Choosing N-representability conditions beyond P, Q and G: 8 electrons in 7 orbitals of cytosine with its H9–N1–C2–N8 dihedral at 0°

Cytosine (C₄H₅N₃O, SMILES Nc1cc[nH]c(=O)n1, with its heavy atoms numbered from the left), with its H9–N1–C2–N8 dihedral at 0°. Bond lengths in Å: C3–C4 1.35; C6–O 1.21; C2–N8 1.31. We keep 8 electrons in 7 localized RHF/6-31G orbitals, and freeze the other 50. Filled in the mean field: 1 = p(N5), 2 = π(C6–O), 3 = π(C2–N8), 4 = π(C3–C4). Empty: 5 = π*(C3–C4), 6 = π*(C2–N8), 7 = π*(C6–O).

H = Σ h_pq E_pq + ½ Σ (pq|rs)(E_pq E_rs − δ_qr E_ps), where E_pq = a_p†a_q + b_p†b_q, and a and b annihilate up and down electrons. Our bounds are for this finite model, defined by these rounded integrals, with h_pq = h_qp, (pq|rs) = (qp|rs) = (rs|pq) and all others zero. Repulsion integrals under 15 were replaced by their mean field. All energies are in millihartree.
h11 = −2544, h22 = −2376, h33 = −2378, h44 = −2159, h55 = −1904, h66 = −1764, h77 = −2124, h12 = −64, h13 = −66, h14 = −80, h15 = −84, h16 = −32, h17 = −43, h23 = −108, h24 = 21, h26 = −33, h27 = −107, h34 = −55, h35 = 1, h36 = 72, h37 = −80, h45 = 75, h46 = −21, h47 = 28, h56 = −38, h57 = 15, h67 = −13
(11|11) = 571, (11|22) = 244, (11|33) = 225, (11|44) = 258, (11|55) = 348, (11|66) = 201, (11|77) = 315, (22|22) = 611, (22|33) = 247, (22|44) = 152, (22|55) = 166, (22|66) = 182, (22|77) = 472, (33|33) = 501, (33|44) = 229, (33|55) = 215, (33|66) = 404, (33|77) = 339, (44|44) = 437, (44|55) = 416, (44|66) = 295, (44|77) = 190, (55|55) = 479, (55|66) = 247, (55|77) = 210, (66|66) = 492, (66|77) = 242, (77|77) = 511
(15|15) = 58, (17|17) = 35, (27|27) = 127, (36|36) = 92, (37|37) = 53, (45|45) = 109, (46|46) = 36
(11|15) = 95, (11|16) = 32, (11|17) = −73, (11|23) = 16, (11|27) = 42, (11|37) = 28, (11|45) = −55, (11|57) = −38, (22|13) = 20, (22|15) = 28, (22|17) = 47, (22|26) = 33, (22|27) = −117, (22|36) = −35, (22|37) = 56, (22|47) = −24, (33|17) = 21, (33|27) = 54, (33|35) = −37, (33|36) = −75, (33|37) = −68, (33|46) = 40, (33|56) = 19, (33|67) = 49, (44|15) = −49, (44|27) = 25, (44|35) = 18, (44|36) = 36, (44|45) = 35, (44|46) = −44, (44|47) = 21, (44|56) = −34, (55|14) = 26, (55|15) = −39, (55|17) = −33, (55|27) = 27, (55|34) = −18, (55|35) = 30, (55|36) = 19, (55|45) = −42, (55|46) = −45, (55|47) = 16, (55|56) = −19, (66|14) = −17, (66|16) = −24, (66|23) = −18, (66|26) = −19, (66|27) = 34, (66|34) = 36, (66|35) = −19, (66|36) = 42, (66|37) = −54, (66|45) = 47, (66|46) = 55, (66|67) = 20, (77|13) = 24, (77|15) = 39, (77|17) = 44, (77|23) = 27, (77|26) = 17, (77|27) = 22, (77|35) = −16, (77|36) = −56, (77|37) = 51, (77|47) = −26
(12|27) = 22, (14|45) = −31, (15|17) = −20, (23|27) = 20, (23|37) = 18, (26|27) = −15, (34|36) = 16, (35|36) = 15, (36|37) = 23, (36|67) = −27, (37|67) = −21, (45|56) = −26

How cheaply can we bound the energy E of the lowest singlet to within 0.5? The variational 2-RDM (two-electron reduced density matrix) lower bound, or bootstrap, is a semidefinite program. Its unknowns are the one- and two-body moments (expectation values), and it minimizes ⟨H⟩ under conditions that the true state meets. The moments that it finds, the minimizer, need not be those of any state. They can be taken real, and averaged over spin rotations. We start with the sum rules ⟨N⟩ = 8, ⟨E_pq N⟩ = 8⟨E_pq⟩ and ⟨S²⟩ = 0, and with ⟨O†O⟩ ≥ 0 for every O that removes two electrons (the P condition), adds two (Q) or moves one (G). At each step we try further conditions, going on to larger ones, up to a limit, if none gains much. We shortlist them by their results, and from that list keep the cheapest that meets the target, or else the cheapest that gains at least half as much as the best.

For orbital 1, say, α1 = a1†a1, β1 = b1†b1, α1′ = 1 − α1, n1 = E11, m1 = 2 − n1, and z1, s1 and d1 project on zero, single and double occupation. A configuration lists the number of electrons in each orbital. The upper bound comes from a trial state, here the lowest singlet eigenvector, at −11427.68. Its main configurations, with their weights rounded down, are 2222000 92.8%, 2220200 2.0%, 2022002 1.7%, 2202020 1.0%, 2212010 0.22%, 2122001 0.22%. Numbers are computed in floating point unless they are called proved. Proved bounds are rounded outwards. Unproved energies and gains can be off by 1 in their last digit, as we round them so that they add up. Working uses the printed numbers, an expectation value given without working uses the unrounded moments, and a 0 may be a small number rounded.

Step 1. P, Q and G give −11438.88, which leaves a gap of 11.20. We show a few of the moments, rounded, in units of 10⁻⁴. We mostly pick ones that differ a lot from the trial state's, or that a test below depends on.
moment | meaning | trial state | minimizer
z4 | π(C3–C4) empty | 225 | 301
m4n5 | holes in π(C3–C4) times electrons in π*(C3–C4) | 912 | 1165
m4n6 | holes in π(C3–C4) times electrons in π*(C2–N8) | 57 | 517
n6n7 | electrons in π*(C2–N8) times electrons in π*(C6–O) | 45 | 533
E63² | a pair from π(C2–N8) to π*(C2–N8) | −2061 | −2440
E73² | a pair from π(C2–N8) to π*(C6–O) | −730 | −1452
E54n6 | an electron from π(C3–C4) to π*(C3–C4), times electrons in π*(C2–N8) | −37 | −180
Against the trial state, the minimizer changes the terms of H that move no electrons by +30.8. Among the others, it saves most on moving a pair from π(C2–N8) to π*(C6–O) (−3.8), then a pair from π(C2–N8) to π*(C2–N8) (−3.5), then a pair from π(C3–C4) to π*(C2–N8) (−2.9).
With K = n5 + n6 + n7 electrons excited, ⟨K(K − 1)⟩/⟨K⟩ would be 1 for double excitations alone. It is 1.03 in the trial state and 2.16 in the minimizer, whose excitations come in larger bunches.

Erdahl's T2 condition is ⟨O†O + OO†⟩ ≥ 0 for any sum O of products of a creator followed by two annihilators. The three-body terms cancel. The negative eigenvalues of the whole T2 matrix, over spin orbitals, add up to −15681 in those units, with most weight on products of the orbitals 7†36 (3%), 6†27 (2%), 3†45 (2%) and 6†36 (2%).

To find the numbered tests, we scan thousands of simple inequalities at the minimizer, and pick a few that it breaks, favouring short ones with a large estimated gain. For contrast, we sometimes add one that it meets.

(1) An orbital that is empty or doubly occupied acts as a spin ½ (Anderson's pseudospin), which adding a pair flips. W = ¼[(n6 − 1)(n7 − 1) + (E67² + E76²)] is a product of the pseudospins of π*(C2–N8) and π*(C6–O). It is ¼ or −¾ if neither is singly occupied, and otherwise 0. So W ≤ ¼(1 − s6).
⟨¼(1 − s6) − W⟩ = ⟨¼ n7 + ½ d6 − ¼ n6n7 − ½ E76²⟩ = ¼(644) + ½(235) − ¼(533) − ½(179) ≈ 56, so it holds. The trial state gives 126.

(2) X = α5 + α6 − α4′ takes integer values, so X(X − 1) ≥ 0.
⟨½X(X − 1)⟩ = ⟨α4′ − α4′α5 − α4′α6 + α5α6⟩ = 326 − 296 − 133 + 84 = −19, which is impossible. The trial state gives 1.8.

(3) This tests the amplitude for moving an electron from π(C3–C4) to π*(C3–C4) with the T2 operators u = b4†a4a6, v = b5†a5a6 and w = b5†a4a6, writing (u,v) for ⟨u†v + vu†⟩.
(u,u) = ⟨α4β4′α6 + α4′β4α6′⟩ = ⟨α4′ − α4′β4′ − α4′α6 + β4′α6⟩ = 326 − 301 − 133 + 126 = 18
(v,v) = ⟨α5β5′α6 + α5′β5α6′⟩ = ⟨β5 − α5β5 + α5α6 − β5α6⟩ = 385 − 321 + 84 − 104 = 44
(w,w) = ⟨α4β5′α6 + α4′β5α6′⟩ = ⟨α6 + α4′β5 − α4′α6 − β5α6⟩ = 305 + 286 − 133 − 104 = 354
(u,v) = ⟨−a4†b5†b4a5⟩ = −10
(u,w) = ⟨b5†b4α4′ − b5†b4α6⟩ = 57 − (−31) = 88
(v,w) = ⟨−a5†a4β5 + a5†a4α6⟩ = −71 + (−59) = −130
For O = 2u − 2v − w, (O,O) = 4(18) + 4(44) + 354 − 8(−10) − 4(88) + 4(−130) = −190, which is impossible. The trial state gives 130.

T2′ extends T2 by letting each of its two squares add its own single annihilators, on any of the same orbitals, to O. Braces limit O to some orbitals. Three sets in braces give the orbitals for each of O's three factors. Doublet or quartet limits O to that spin. We can ask that a few orbitals have a positive reduced density matrix, with only the electron numbers and spins that the other orbitals can complete. Its higher moments are new unknowns, shared with any other condition on those orbitals.
A condition's cost is its number of Lagrange multipliers: one for an equation or inequality, and r(r + 1)/2 for each spin block with r rows, which makes 3724 for P, Q and G. Its least eigenvalue is that of its matrix at the current minimizer, in the moments' units, with a row for each distinct product of operators. Its gain is the rise in the bound when we add it and solve again. A density matrix has a row for each allowed state. Higher moments are chosen to make the least eigenvalue as large as possible, even where kept conditions share them.
To search for good orbitals for a type of condition, we estimate the gains of many choices, solve with up to three of the most promising, and list the best. Other candidates may just take the orbitals of a numbered test. In all we solve with 15 conditions, and list 7.
condition | cost | least eigenvalue | gain
(1) alone | 1 | – | 0.00
quartet T2 on {4,5,6} | 45 | −60 | 1.07
doublet T2 on {4,5}†{6}{3,4,6} | 55 | −24 | 0.07
T2′ on {1,2} | 81 | 12 | 0.00
density matrix of {4,5,6} | 105 | −5.6 | 1.87
T2 on {4,5}†{4,6}{5,6} | 126 | −55 | 0.92
(3) for every choice of orbitals | 210 | – | 0.19
We keep quartet T2 on {4,5,6}, and the gap falls to 10.13.

Step 2.
moment | meaning | trial state | minimizer
d7 | π*(C6–O) doubly occupied | 208 | 295
n6 | electrons in π*(C2–N8) | 333 | 585
m4n6 | holes in π(C3–C4) times electrons in π*(C2–N8) | 57 | 419
n6n7 | electrons in π*(C2–N8) times electrons in π*(C6–O) | 45 | 506
E73² | a pair from π(C2–N8) to π*(C6–O) | −730 | −1421
⟨K(K − 1)⟩/⟨K⟩ is 2.00, against 1.03 in the trial state.

T1 is like T2, but for products of three annihilators. The negative eigenvalues of T1 add up to −2925, led by 456 (11%), 237 (10%), 145 (5%) and 236 (5%). Those of T2 add up to −13740, led by 7†36 (3%), 6†27 (2%), 3†45 (2%) and 3†36 (2%).

(4) This tests the amplitude for moving an electron from π*(C2–N8) to π*(C6–O) with the T2 operators u = b3†a3a6, v = b7†a3a6 and w = b7†a3a7.
(u,u) = ⟨α3β3′α6 + α3′β3α6′⟩ = ⟨α3′ − α3′β3′ − α3′α6 + β3′α6⟩ = 285 − 242 − 230 + 209 = 22
(v,v) = ⟨α3α6β7′ + α3′α6′β7⟩ = ⟨α6 − α3′α6 + α3′β7 − α6β7⟩ = 292 − 230 + 130 − 131 = 61
(w,w) = ⟨α3α7β7′ + α3′α7′β7⟩ = ⟨α7 − α3′α7 + α3′β7 − α7β7⟩ = 325 − 132 + 130 − 295 = 28
(u,v) = ⟨b7†b3α3′ − b7†b3α6⟩ = −17 − 19 = −36
(u,w) = ⟨−a6†b7†b3a7⟩ = 1
(v,w) = ⟨a7†a6 − a7†a6α3′ − a7†a6β7⟩ = −46 − 28 − (−19) = −55
For O = u + v + w, (O,O) = 22 + 61 + 28 + 2(−36) + 2(1) + 2(−55) = −69, which is impossible. The trial state gives 40.

(5) X = β1′ + α5 + α6 − α1′ − α4′ takes integer values, so X(X − 1) ≥ 0.
⟨½X(X − 1)⟩ = ⟨α1′ + α4′ − α1′β1′ + α1′α4′ − β1′α4′ − α1′α5 + β1′α5 − α1′α6 + β1′α6 − α4′α5 − α4′α6 + α5α6⟩ = 120 + 316 − 94 + 38 − 42 − 94 + 87 − 51 + 35 − 284 − 105 + 59 = −15, which is impossible. The trial state gives 6.9. Mixing in 15/21.9 ≈ 68% of the trial state would repair it, so alone it can close at most that much of the gap.

We solve with 33 conditions, and list 12. From a long list like this one we also drop some at random, but never the best of all.
condition | cost | least eigenvalue | gain
(5) alone | 1 | – | 0.04
T2 on {7}†{3,6,7}{3,6,7} | 51 | −27 | 0.18
density matrix of {3,6,7} | 105 | −5.6 | 0.98
quartet T2 on {3,4,6}†{3,5,6}{4,5,6} | 171 | −48 | 0.83
T1 on {4,6}{3,4,5}{3,5,6} | 181 | −58 | 1.29
(4) for every choice of orbitals | 210 | – | 0.16
T1 on {3,4,5,6} | 220 | −59 | 1.31
T2′ on {3,6,7}†{6,7}{3,6,7} | 510 | −54 | 0.64
T1 on {3,4,5,6,7} | 875 | −85 | 2.86
density matrix of {3,4,6,7} | 902 | −2.3 | 3.09
T2′ on {2,3,5,6,7}†{3,6}{6,7} | 1155 | −65 | 0.96
quartet T2 on {2,3,4,5,6}†{3,5,6,7}{4,5,6,7} | 1275 | −64 | 2.36
We keep T1 on {3,4,5,6,7}, and the gap falls to 7.27.

Step 3.
moment | meaning | trial state | minimizer
d7 | π*(C6–O) doubly occupied | 208 | 270
n5n7 | electrons in π*(C3–C4) times electrons in π*(C6–O) | 44 | 382
n6n7 | electrons in π*(C2–N8) times electrons in π*(C6–O) | 45 | 345
E51² | a pair from p(N5) to π*(C3–C4) | −949 | −1377
E71n5 | an electron from p(N5) to π*(C6–O), times electrons in π*(C3–C4) | 64 | 225
⟨K(K − 1)⟩/⟨K⟩ is 1.87, against 1.03 in the trial state.

The negative eigenvalues of T1 add up to −1911, led by 237 (9%), 145 (8%), 236 (5%) and 127 (5%). Those of T2 add up to −10236, led by 2†17 (2%), 7†27 (2%), 7†36 (2%) and 6†27 (2%).

(6) This tests the amplitude for moving an electron from p(N5) to π*(C6–O) with the T2 operators u = b7†a5a7, v = b1†a1a5, w = b7†a1a5 and x = b2†a5a7.
(u,u) = ⟨α5α7β7′ + α5′α7′β7⟩ = ⟨β7 + α5α7 − α5β7 − α7β7⟩ = 23
(v,v) = ⟨α1β1′α5 + α1′β1α5′⟩ = ⟨α1′ − α1′β1′ − α1′α5 + β1′α5⟩ = 17
(w,w) = ⟨α1α5β7′ + α1′α5′β7⟩ = ⟨α5 − α1′α5 + α1′β7 − α5β7⟩ = 253
(x,x) = ⟨β2′α5α7 + β2α5′α7′⟩ = ⟨1 − β2′ − α5 − α7 + β2′α5 + β2′α7 + α5α7⟩ = 9455
(u,v) = ⟨a1†b7†b1a7⟩ = 4
(u,w) = ⟨−a7†a1α5 + a7†a1β7⟩ = −62
(u,x) = ⟨b7†b2 − b7†b2α5 − b7†b2α7⟩ = 342
(v,w) = ⟨b7†b1α1′ − b7†b1α5⟩ = −71
(v,x) = ⟨a7†b1†b2a1⟩ = 1
(w,x) = ⟨a7†b7†b2a1⟩ = 126
For O = 20u + 17v + 9w − x, (O,O) = 400(23) + 289(17) + 81(253) + 9455 + 680(4) + 360(−62) − 40(342) + 306(−71) − 34(1) − 18(126) = −13247, which is impossible. The trial state gives 18179.

We solve with 22 conditions, and list 10.
condition | cost | least eigenvalue | gain
(6) with any coefficients | 10 | −18 | 0.09
quartet T2 on {1,4,5,7} | 300 | −34 | 0.47
T2 on {3,6,7}†{3,5}{6,7} | 378 | −25 | 0.25
density matrices of {1,4,7}, {1,5,7}, {2,6,7} and {3,6,7} | 420 | −3.9 | 1.10
T2′ on {3,6,7} | 606 | −30 | 0.25
T1 on {4,5}{1,4,5,6}{1,3,4,6,7} | 1008 | −40 | 1.37
density matrices of {1,2,3,7} and {1,4,5,7} | 1804 | −1.8 | 2.99
quartet T2 on {1,2,3,4,5,6,7}†{2,4,6,7}{3,4,6,7} | 2485 | −49 | 1.41
T1 on {1,2,3,4,5,7} | 2695 | −67 | 1.92
T2′ on {1,2,3,7} | 2928 | −85 | 1.49
We keep the density matrices of {1,2,3,7} and {1,4,5,7}, and the gap falls to 4.28.

Step 4.
moment | meaning | trial state | minimizer
m1 | holes in p(N5) | 93 | 167
n6 | electrons in π*(C2–N8) | 333 | 453
n5n6 | electrons in π*(C3–C4) times electrons in π*(C2–N8) | 44 | 180
E63² | a pair from π(C2–N8) to π*(C2–N8) | −2061 | −2190
E72² | a pair from π(C6–O) to π*(C6–O) | −2645 | −2741
Against the trial state, the minimizer changes the terms of H that move no electrons by +16.0. Among the others, it saves most on moving a pair from π(C6–O) to π*(C6–O) (−1.2), then a pair from π(C2–N8) to π*(C2–N8) (−1.2), then an electron from p(N5) to π*(C6–O) (−1.2).
⟨K(K − 1)⟩/⟨K⟩ is 1.40, against 1.03 in the trial state.

The negative eigenvalues of T1 add up to −889, led by 145 (13%), 237 (7%), 456 (7%) and 236 (7%). Those of T2 add up to −3938, led by 5†36 (3%), 5†45 (2%), 6†27 (2%) and 7†36 (2%).

We solve with 12 conditions, and list 8.
condition | cost | least eigenvalue | gain
density matrices of {3,4,5}, {3,4,6}, {3,5,6} and {3,6,7} | 420 | −0.73 | 0.26
T2 on {3,5,6}†{6,7}{3,4,5} | 837 | −9.5 | 0.05
density matrix of {3,5,6,7} | 902 | −0.72 | 0.89
T1 on {1,2,3,4,5,7} | 2695 | −13 | 0.22
T1 on {5,6,7}{2,4,5,6}{1,2,3,4,5} | 3107 | −23 | 0.58
all of T1 | 6958 | −34 | 1.97
quartet T2 on {1,3,4,5,6,7}†{1,3,4,6,7}{2,3,4,5,6,7} | 7260 | −30 | 1.38
T2 on {3,4,5,6,7}†{3,4,5,7}{3,5,6,7} | 7945 | −22 | 0.57
The last addition has cut the gain of T1 on {1,2,3,4,5,7} from 1.92 to 0.22. We keep all of T1, and the gap falls to 2.31.

Step 5.
moment | meaning | trial state | minimizer
m2n5 | holes in π(C6–O) times electrons in π*(C3–C4) | 31 | 108
m4n7 | holes in π(C3–C4) times electrons in π*(C6–O) | 31 | 108
n5n7 | electrons in π*(C3–C4) times electrons in π*(C6–O) | 44 | 141
E71 | an electron from p(N5) to π*(C6–O) | 187 | 234
E63² | a pair from π(C2–N8) to π*(C2–N8) | −2061 | −2147
⟨K(K − 1)⟩/⟨K⟩ is 1.27, against 1.03 in the trial state.

The negative eigenvalues of T2 add up to −968, led by 3†37 (3%), 7†27 (3%), 3†36 (3%) and 6†36 (3%).

Occupation probabilities are only the diagonal of a density matrix: each pattern of up and down electrons on the orbitals gets a nonnegative probability.
We solve with 14 conditions, and list 8.
condition | cost | least eigenvalue | gain
occupation probabilities of {1,2,4} | 36 | 0.20 | 0.00
density matrix of {3,5,6,7} | 902 | −0.32 | 0.35
quartet T2 on {1,3,4,5,6,7} | 4095 | −8.4 | 0.18
quartet T2 on {1,3,4,5,6,7}†{1,3,4,6,7}{2,3,4,5,6,7} | 7260 | −9.6 | 0.31
T2 on {3,4,5,6,7}†{3,4,5,6}{3,4,6,7} | 7945 | −7.7 | 0.12
quartet T2 on {1,2,3,4,5,7}†{1,3,4,5,6,7}{2,3,4,5,6,7} | 8001 | −10 | 0.26
quartet T2 | 10878 | −11 | 0.39
T2′ on {1,2,3,4,5,6,7}†{4,5,6,7}{3,4,5,6,7} | 19138 | −30 | 0.92
We keep T2′ on {1,2,3,4,5,6,7}†{4,5,6,7}{3,4,5,6,7}, and the gap falls to 1.39.

Step 6.
moment | meaning | trial state | minimizer
m1 | holes in p(N5) | 93 | 122
m1m3 | holes in p(N5) times holes in π(C2–N8) | 7 | 51
n5n7 | electrons in π*(C3–C4) times electrons in π*(C6–O) | 44 | 107
E63 | an electron from π(C2–N8) to π*(C2–N8) | 607 | 602
E72² | a pair from π(C6–O) to π*(C6–O) | −2645 | −2688

The negative eigenvalues of T2 add up to −232, led by 7†27 (5%), 7†77 (4%), 2†27 (3%) and 2†12 (3%).

We solve with 9 conditions, and list 7.
condition | cost | least eigenvalue | gain
occupation probabilities of {1,2,4} | 36 | 0.17 | 0.00
density matrices of {1,2,4}, {1,2,5}, {1,2,6} and {1,3,4} | 420 | 0.12 | 0.00
quartet T2 on {1,2,3,4,5,6,7}†{1,3,5,6,7}{2,3,5,6,7} | 5565 | −2.0 | 0.02
doublet T2 on {1,2,3,5,6,7}†{1,2,3,7}{1,2,3,5,6,7} | 18528 | −8.7 | 0.06
T2′ on {1,3,4,5,6,7} | 30201 | −15 | 0.51
doublet T2 on {1,2,3,5,6,7}†{1,2,3,4,5,6,7}{1,2,3,4,5,6,7} | 43365 | −14 | 0.26
T2′ on {2,3,4,5,6,7}†{1,2,3,4,5}{1,2,3,4,5,6,7} | 47730 | −22 | 0.70
We keep T2′ on {1,3,4,5,6,7}, and the gap falls to 0.88.

Step 7.
moment | meaning | trial state | minimizer
m3 | holes in π(C2–N8) | 370 | 397
n5 | electrons in π*(C3–C4) | 573 | 603
n6 | electrons in π*(C2–N8) | 333 | 360
E63 | an electron from π(C2–N8) to π*(C2–N8) | 607 | 606
E72² | a pair from π(C6–O) to π*(C6–O) | −2645 | −2678
Against the trial state, the minimizer changes the terms of H that move no electrons by +3.88. Among the others, it saves most on moving a pair from π(C6–O) to π*(C6–O) (−0.42), then an electron from π(C2–N8) to π*(C2–N8) (−0.31), then an electron from p(N5) to π*(C6–O) (−0.30).

The negative eigenvalues of T2 add up to −124, led by 7†27 (8%), 2†27 (6%), 7†77 (6%) and 2†23 (5%).

We solve with 6 conditions, and list 4.
condition | cost | least eigenvalue | gain
occupation probabilities of {1,2,4} | 36 | 0.13 | 0.00
quartet T2 | 10878 | −1.9 | 0.03
T2′ on {2,3,4,5,6,7}†{1,2,3,4,5}{1,2,3,4,5,6,7} | 47730 | −12 | 0.31
T2 on {1,2,3,4,5,6,7}†{1,2,3,6,7}{2,4,5,6,7} | 50239 | −8.8 | 0.15
We keep T2′ on {2,3,4,5,6,7}†{1,2,3,4,5}{1,2,3,4,5,6,7}, and the gap falls to 0.57.

We stop here, as the conditions have grown too costly.

These seven additions cost 106751, and fall short of the target. Leaving out each addition in turn would lose 0.00, 0.00, 0.01, 0.08, 0.05, 0.12 and 0.31. For comparison, P, Q and G would leave 2.86 with all of T1 at a cost of 6958, or 0.29 with all of T2′ at a cost of 74781.

For the conditions that we kept, the Lagrange multipliers write H as a constant plus terms with nonnegative expectation values (a sum-of-squares certificate, too long to print). Rounding them and the trial state, checking in exact arithmetic and rounding the result outwards proves −11428.25 ≤ E ≤ −11427.67.
Evaluating the certificate in the trial state shows where the remaining gap is, rounded so as to add up: 0.03 in P, 0.05 in Q, 0.02 in G, 0.04 in the density matrices of {1,2,3,7} and {1,4,5,7}, 0.07 in all of T1, 0.03 in T2′ on {1,2,3,4,5,6,7}†{4,5,6,7}{3,4,5,6,7}, 0.14 in T2′ on {1,3,4,5,6,7} and 0.19 in T2′ on {2,3,4,5,6,7}†{1,2,3,4,5}{1,2,3,4,5,6,7}. The other conditions have under 0.01 each.